A lower bound on the ¹S energy of Ni²²⁺ from three moments of the distance between electrons

In Ni²²⁺, N = 6 electrons move around a fixed nucleus of charge Z = 28. In atomic units their nonrelativistic Hamiltonian is H = Σ h_i + Σ 1/r_ij, with h = −½∇² − Z/r and the second sum over the 15 pairs. We bound E, the lowest energy with total spin S = 0, orbital angular momentum L = 0 and even parity, in the continuum and not just in a basis set. H conserves those and the z components of S and L, so we fix them all. States and levels of H always mean those of this sector. Working is shown rounded, but the final bounds have been verified in interval arithmetic from the exact integrals. Bounds on E are rounded outwards, and the windows between them come from the printed numbers. Some other working uses unrounded values, so its last digits may not match, and a number printed as zero may only be small.

Shells and pairs
The levels of h are −Z²/2n², which is −392 for the K shell (1s) and −98 for the L shell (2s and 2p). Call everything orthogonal to them external, or X. There h ≥ −Z²/18 = −43.6. The lowest occupation of the shells is K²L⁴, with a one-electron energy of −(3/2)Z² = −1176. It has two ¹S terms, from the configurations A = 1s² 2s² 2p² and B = 1s² 2p⁴.

The mean of any function of r₁₂ in a pair state is a combination of the direct and exchange radial integrals F^k and G^k of its k-th Legendre component. For Z = 1 these are:
integral | r₁₂ | 1/r₁₂ | 1/r₁₂²
F⁰(1s,1s) | 35/16 | 5/8 | 2/3
F⁰(1s,2s) | 1007/162 | 17/81 | 0.09007
G⁰(1s,2s) | −896/19683 | 16/729 | 512/10935
F⁰(1s,2p) | 2549/486 | 59/243 | 0.08833
G¹(1s,2p) | −896/2187 | 112/2187 | 256/3645
F⁰(2s,2s) | 2167/256 | 77/512 | 4/105
F⁰(2s,2p) | 2001/256 | 83/512 | 17/420
G¹(2s,2p) | −837/256 | 45/512 | 3/56
F⁰(2p,2p) | 1815/256 | 93/512 | 11/210
F²(2p,2p) | −165/256 | 45/512 | 2/21

They scale as 1/Z, Z and Z². Here are the pair states at Z = 28, with the mean number of pairs that the ¹S terms have in each.
pair | number in A | number in B | integrals | ⟨r₁₂⟩ | ⟨1/r₁₂⟩ | ⟨1/r₁₂²⟩
1s² ¹S | 1 | 1 | F⁰ | 0.07812 | 17.50 | 522.7
1s2s ¹S | 1 | 0 | F⁰ + G⁰ | 0.2204 | 6.491 | 107.3
1s2s ³S | 3 | 0 | F⁰ − G⁰ | 0.2236 | 5.262 | 33.90
1s2p ¹P° | 1 | 2 | F⁰ + (1/3)G¹ | 0.1824 | 7.276 | 87.60
1s2p ³P° | 3 | 6 | F⁰ − (1/3)G¹ | 0.1922 | 6.320 | 50.90
2s² ¹S | 1 | 0 | F⁰ | 0.3023 | 4.211 | 29.87
2s2p ¹P° | 1 | 0 | F⁰ + (1/3)G¹ | 0.2402 | 5.359 | 45.73
2s2p ³P° | 3 | 0 | F⁰ − (1/3)G¹ | 0.3181 | 3.719 | 17.73
2p² ¹S | 1 | 4/3 | F⁰ + (2/5)F² | 0.2440 | 6.070 | 70.93
2p² ³P | 0 | 3 | F⁰ − (1/5)F² | 0.2578 | 4.594 | 26.13
2p² ¹D | 0 | 5/3 | F⁰ + (1/25)F² | 0.2523 | 5.184 | 44.05
The pairs 2s² ¹S and 2p² ¹S have the same symmetry. The element between them, −G¹(2s,2p)/√3, is 0.06742 for r₁₂, −1.421 for 1/r₁₂ and −24.25 for 1/r₁₂². That is all that connects A and B, with a factor 2√3/3.

The upper bound
Summed over the pairs, the repulsion is 17.50 + 6.491 + 3·5.262 + 7.276 + 3·6.320 + 4.211 + 5.359 + 3·3.719 + 6.070 = 92.8 in A, likewise 100.5 in B, and −1.6 between them. The lower eigenvalue of that matrix is 92.5, so the hydrogenic state has the energy −1083.5. With Z − q in place of Z in its orbitals, it has −(3/2)(Z² − q²) + 3.303(Z − q). That is least at q = 1.10, and gives E ≤ −1085.3. Hydrogenic orbitals with the separate charges 27.7 for 1s, 26.4 for 2s and 25.3 for 2p, made orthogonal in order of n, give E ≤ −1086.1 from A alone.

A first lower bound
Bazley's inequality says that 1/r₁₂ ≥ Π(Π r₁₂ Π)⁻¹Π for any projector Π on pair states. For each pair we may choose Π according to where the other electrons are, since that commutes with everything that acts on the pair. Take Π to project on the KK, KL or LL pair states, whichever makes the number of K electrons 2. The resulting Hamiltonian conserves the occupation of the shells. With two K electrons, each pair within the K and L shells keeps a repulsion of 1/⟨r₁₂⟩. The exception is 2s² ¹S with 2p² ¹S, whose 2 × 2 matrix has to be inverted. That gives them 3.525 and 4.367, with −0.9739 between them. All other pairs keep nothing.

In K²L⁴ the repulsion kept is 12.80 + 4.538 + 3·4.472 + 5.481 + 3·5.203 + 3.525 + 4.163 + 3·3.144 + 4.367 = 73.3 in A, likewise 79.0 in B, and −1.1 between them. The lower eigenvalue of that matrix is 73.1, which gives an energy of −1102.9. In K²L³X, the K and L electrons must have spin 1/2. Of such terms, 1s² 2s² 2p with 1s² 2p³ ²P° keeps the least repulsion, 12.80 + 4.538 + 3·4.472 + (1/2)·5.481 + (3/2)·5.203 + 3.525 + (1/2)·4.163 + (3/2)·3.144 = 51.6 in 1s² 2s² 2p, likewise 56.5 in 1s² 2p³, and −0.8 between them. The lower eigenvalue of that matrix is 51.5. In the same way, each other occupation that occurs in the sector has a floor under its energy.
occupation | one-electron energy ≥ | lowest term | repulsion kept | floor
K²L³X | −1121.6 | 1s² 2s² 2p with 1s² 2p³ ²P° | 51.5 | −1070.1
K²L²X² | −1067.1 | 1s² 2s² with 1s² 2p² ¹S | 34.1 | −1033.1
KL⁵ | −882.0 | – | 0 | −882.0
KL⁴X | −827.6 | – | 0 | −827.6
KL³X² | −773.1 | – | 0 | −773.1
L⁶ | −588.0 | – | 0 | −588.0
L⁵X | −533.6 | – | 0 | −533.6
L⁴X² | −479.1 | – | 0 | −479.1
Of the remaining occupations that symmetry doesn't rule out, K²LX³ has the lowest floor, −990.9.
Every floor is higher, so E ≥ −1102.9.

Spending the spare energy
The other occupations have energy to spare, and we can trade it for more repulsion in the lowest one. Write V = 1/r₁₂, W = Π(Π r₁₂ Π)⁻¹Π and Q = 1 − Π. Bazley's inequality loses Δ = ΠVΠ − W. For any operator Y, expanding (1 − r₁₂Y)†V(1 − r₁₂Y) ≥ 0 gives V ≥ Y + Y† − Y†r₁₂Y. With Y = (1 − τ)W + τVΠ, that is V ≥ ΠVΠ − (1 − τ)²Δ + τ(QVΠ + ΠVQ). The last term takes the pair out of Π, and we remove it by completing a square with any κ > 0:
V ≥ ΠVΠ − (1 − τ)²Δ − τ²σ²/κ − κQ, where σ² = ΠV²Π − (ΠVΠ)².
The best τ is Δκ/(Δκ + σ²), which recovers τΔ. In return, a pair that is outside Π now attracts with strength κ. We use this only where the other electrons' shells are those of K²L⁴ less a pair in Π, with its own κ and τ for KK, KL and LL pairs, and keep Bazley's inequality elsewhere.

For example, 1s2p ³P° has Δ = 6.320 − 1/0.1922 = 1.12 and σ² = 50.90 − 6.320² = 10.9. For small κ a class of pairs recovers about κΔ²/σ². Summed over the pairs:
pairs | Δ | σ² | Δ²/σ² in A
KK | 4.70 | 216 | 0.10
KL | 9.47 in A, 10.3 in B | 151 in A, 135 in B | 0.59
LL | 5.31 in A, 6.45 in B, −0.516 between | 70.9 in A, 86.5 in B, −11.1 between | 0.40

Each other occupation pays for every pair whose removal leaves the same shells as removing a pair from K²L⁴. Its spare energy, the height of its floor above −1102.9, has to cover both that payment and the gain in the bound.
occupation | spare energy | payment
K²L³X | 32.8 | 2κ_KL + 3κ_LL
K²L²X² | 69.8 | κ_LL
KL⁵ | 220.9 | 5κ_KK + 10κ_KL
KL⁴X | 275.3 | κ_KK + 4κ_KL
KL³X² | 329.8 | κ_KL
L⁶ | 514.9 | 15κ_KK
L⁵X | 569.3 | 5κ_KK
L⁴X² | 623.8 | κ_KK

The occupation with the least to spare for each payment is K²L³X. A unit of its spare energy buys at first 0.59/2 = 0.30 from KL pairs or 0.40/3 = 0.13 from LL pairs. It pays nothing for KK pairs, so only the other occupations limit κ_KK. We optimize the prices in several forms, to two digits, and note which occupation has the least left over.
form | κ_KK | κ_KL | κ_LL | least left over | gain
all equal | 5.6 | 5.6 | 5.6 | K²L³X | 4.5
only KK pairs | 34 | 0 | 0 | L⁶ | 2.0
only KK and KL pairs | 16 | 13 | 0 | K²L³X | 5.5
only KK and LL pairs | 34 | 0 | 9.5 | K²L³X | 4.2
all free | 25 | 8.6 | 3.2 | K²L³X | 6.0

The proof
KK pairs: σ²/κ is 216/25 = 8.66, so take τ = 0.35 ≈ 4.70/(4.70 + 8.66). The loss is 0.65²·4.70 + 0.35²·8.66 = 3.05.
KL pairs: σ²/κ is 151/8.6 = 17.6, so take τ = 0.35 ≈ 9.47/(9.47 + 17.6). The loss is 0.65²·9.47 + 0.35²·17.6 = 6.16 in A, 6.27 in B.
LL pairs: σ²/κ is 70.9/3.2 = 22.2, so take τ = 0.19 ≈ 5.31/(5.31 + 22.2). The loss is 0.81²·5.31 + 0.19²·22.2 = 4.28 in A, 5.21 in B, −0.464 between.
So K²L⁴ keeps a repulsion of 79.3 in A, 86.0 in B and −1.2 between them, with the lower eigenvalue 79.1, for an energy of −1096.9. After paying, the lowest other floors are −1070.1 − 2·8.6 − 3·3.2 = −1096.9 for K²L³X, −882.0 − 5·25 − 10·8.6 = −1093.0 for KL⁵ and −1033.1 − 3.2 = −1036.3 for K²L²X².

Result
−1096.9 ≤ E ≤ −1086.1. The window of 10.8 is 12% of the hydrogenic state's repulsion, where Bazley's inequality alone left 16.8.